The lowest Fᵉ level of four bosons on a centre of charge 6, by projecting the repulsion

Four identical spinless bosons of unit mass and charge −1 move around a fixed charge Z = 6. In the continuum and in atomic units, H = Σᵢ(pᵢ²/2 − 6/rᵢ) + Σᵢ<ⱼ 1/rᵢⱼ. The sector Fᵉ has L = 3 and even parity, with multiplets at E₁ ≤ E₂ ≤ …. Enclose E₁.

Bounds and ranges are rounded outwards (lower ends down, upper ends up), with the blocks' levels rounded down. The shares kept and each step's gap come from the printed numbers.

Without repulsion the orbitals lie at −18/n², and Fᵉ begins with 1s²2p4f at −41.625; 1s²2p5f at −41.22. So E₁ ≥ −41.625. As Z → ∞ the lowest level becomes 1s²2p4f. The hydrogenic Slater integrals of 1s²2p4f, in units of Z, are F⁰ = 5/8 for 1s²; F⁰ = 59/243, G¹ = 112/2187 for 1s2p; F⁰ = 122069/1953125, G³ = 704/48828125 for 1s4f; F⁰ = 14713/236196, F² = 4085/413343, G² = 4784/1594323, G⁴ = 1040/531441 for 2p4f.

For a projector P on pair functions, Cauchy–Schwarz gives 1/r₁₂ ≥ P(P r₁₂ P)⁻¹P (Bazley). With a single function this replaces ⟨1/r₁₂⟩ by 1/⟨r₁₂⟩. At Z = 6 the six pairs of 1s²2p4f Fᵉ are:
pair | number | ⟨1/r₁₂⟩ | ⟨r₁₂⟩ | share kept
1s² S | 1 | F⁰ = 3.750 | 0.3646 | 73%
1s2p P° | 2 | F⁰ + G¹/3 = 1.559 | 0.8514 | 75%
1s4f F° | 2 | F⁰ + G³/7 = 0.3750 | 3.010 | 89%
2p4f Fᵉ | 1 | F⁰ − F²/5 − 3G²/35 + G⁴/21 = 0.3609 | 3.123 | 89%
Summed over pairs, that keeps 6.08 of a repulsion of 7.98.

Let P cover all pairs from 1s, 2p, 4f, so that a boson outside this set feels no repulsion. Lower all omitted orbitals of each l to the first of them, written for instance ≥3d (Fox). This comparison Hamiltonian splits into blocks. The inner block, with all four in the set, has nine states, starting at −35.539. The others have infinitely degenerate levels. Here are the lowest few, one for each symmetry of the core, which is named by its largest component:
1s² S + ≥3d, ≥3d: −33.248 − 18/9 − 18/9 ≥ −37.248
1s²2p P° + ≥5f: −35.399 − 18/25 ≥ −36.119
1s²4f F° + ≥3p: −33.708 − 18/9 ≥ −35.708
The first undercuts −35.539, so E₁ ≥ −37.248.

Next we add hydrogenic shells or compact orbitals r^(l+j) exp(−12r), j = 0, 1, …, whose one-boson levels are also replaced by lower bounds. Compact (1,1) means one s and one p in all. At each step E₁ lies above the lesser of the two block columns, and below full CI in the same orbitals, all verified in interval arithmetic. Gaps are relative to 6.985, the best CI energy's rise above −41.625, and times leave out the integrals and the other moves.
step | added | states | inner block's lowest level | lowest other block | CI | gap | seconds | other moves tried, and their gaps
1 | 1s, 2p, 4f | 9 | −35.539 | S + ≥3d, ≥3d at −37.248 | −33.647 | 52% | 0.05 | –
2 | 3d, 5f–6f | 331 | −35.678 | P° + ≥7f at −35.761 | −33.917 | 26% | 0.2 | compact (1,1): 42%
3 | compact (1,1) | 612 | −35.125 | P° + ≥7f at −35.208 | −34.026 | 17% | 0.1 | 3p, 7f: 18%
4 | 3p, 7f | 1838 | −35.100 | P° + ≥8f at −35.094 | −34.499 | 8.6% | 0.2 | compact (2,2,1): 12%
5 | compact (2,2,1) | 3788 | −34.887 | P° + ≥8f at −34.881 | −34.580 | 4.4% | 0.6 | 4p, 8f: 8.2%
6 | compact (3,3,2,1) | 10718 | −34.798 | P° + ≥8f at −34.792 | −34.616 | 2.6% | 1.3 | 4p, 8f: 4.1%
7 | compact (5,4,3,2) | 25853 | −34.755 | P° + ≥8f at −34.748 | −34.633 | 1.7% | 3.4 | 4p, 8f: 2.3%
8 | 4p, 8f | 40069 | −34.749 | S + ≥4d, ≥4d at −34.715 | −34.640 | 1.6% | 8.1 | –
Step 2 moves the limiting block's ≥3d to ≥4d for two bosons, worth 18(1/9 − 1/16 + 1/9 − 1/16) = 1.75, and the bound, now set by P° + ≥7f, gains 1.487. Step 4 moves the limiting block's ≥7f to ≥8f, worth 18(1/49 − 1/64) = 0.0861, and the bound, now set by the inner block, gains 0.108. Thus −34.749 ≤ E₁ ≤ −34.640, from step 8.

These diagnostics are uncertified, and use unrounded values. The last CI state's repulsion of 5.97 comes mainly from the pair symmetries below. The fourth column is the share that the projection misses in each step's own CI state. The last is how far the lowest inner level, whichever state that then is, falls if this symmetry's repulsion is dropped.
symmetry | pairs | repulsion | missed at steps 1–8 | fall
S | 1.00 | 3.44 | 27%, 27%, 6.4%, 6.4%, 3.0%, 2.1%, 1.7%, 1.7% | 3.54
P° | 2.00 | 1.96 | 25%, 24%, 15%, 5.1%, 2.7%, 1.4%, 0.89%, 0.88% | 2.50
F° | 2.00 | 0.384 | 11%, 0.15%, 0.15%, 0.16%, 0.16%, 0.16%, 0.16%, 0.16% | 0.523
Fᵉ | 1.00 | 0.187 | 11%, 0.83%, 0.84%, 1.9%, 1.9%, 1.8%, 1.7%, 1.7% | 0.213
In all 0.079 is missed, 73% of it in S pairs, against a last gap of 0.109. Traces aside, the CI state (in brackets, the inner block's) has 1.999 (1.999) s, 1.001 (1.001) p and 1.000 (1.000) f bosons, and in unscreened orbitals it includes 44% (44%) 1s²2p5f, 29% (31%) 1s²2p4f, 11% (9.0%) 1s²3p5f and 7.8% (6.6%) 1s²3p4f.

A core with L = 0 and even parity can't couple with a free boson to Fᵉ. The Fᵉ continuum starts at the lowest P° level of three bosons, which a separate calculation puts in [−34.37, −34.36]. So E₁ is bound by 0.27 to 0.39. With the inner block's next level in place of its lowest, the best step gives only E₂ ≥ −34.715, which proves no gap above E₁.

Beyond first order, Δ = E₁ + (37/32)Z² − 1.32989Z lies in [−1.104, −0.994]. Projection and CI at other charges give:
Z = 4 (1s, 2p–4p, 3d–5d, 4f–8f, 5g + 14 compact): E₁ in [−14.287, −14.175], Δ in [−1.107, −0.994]
Z = 10 (1s, 2p–3p, 3d, 4f–6f + 25 compact): E₁ in [−103.467, −103.325], Δ in [−1.141, −0.998]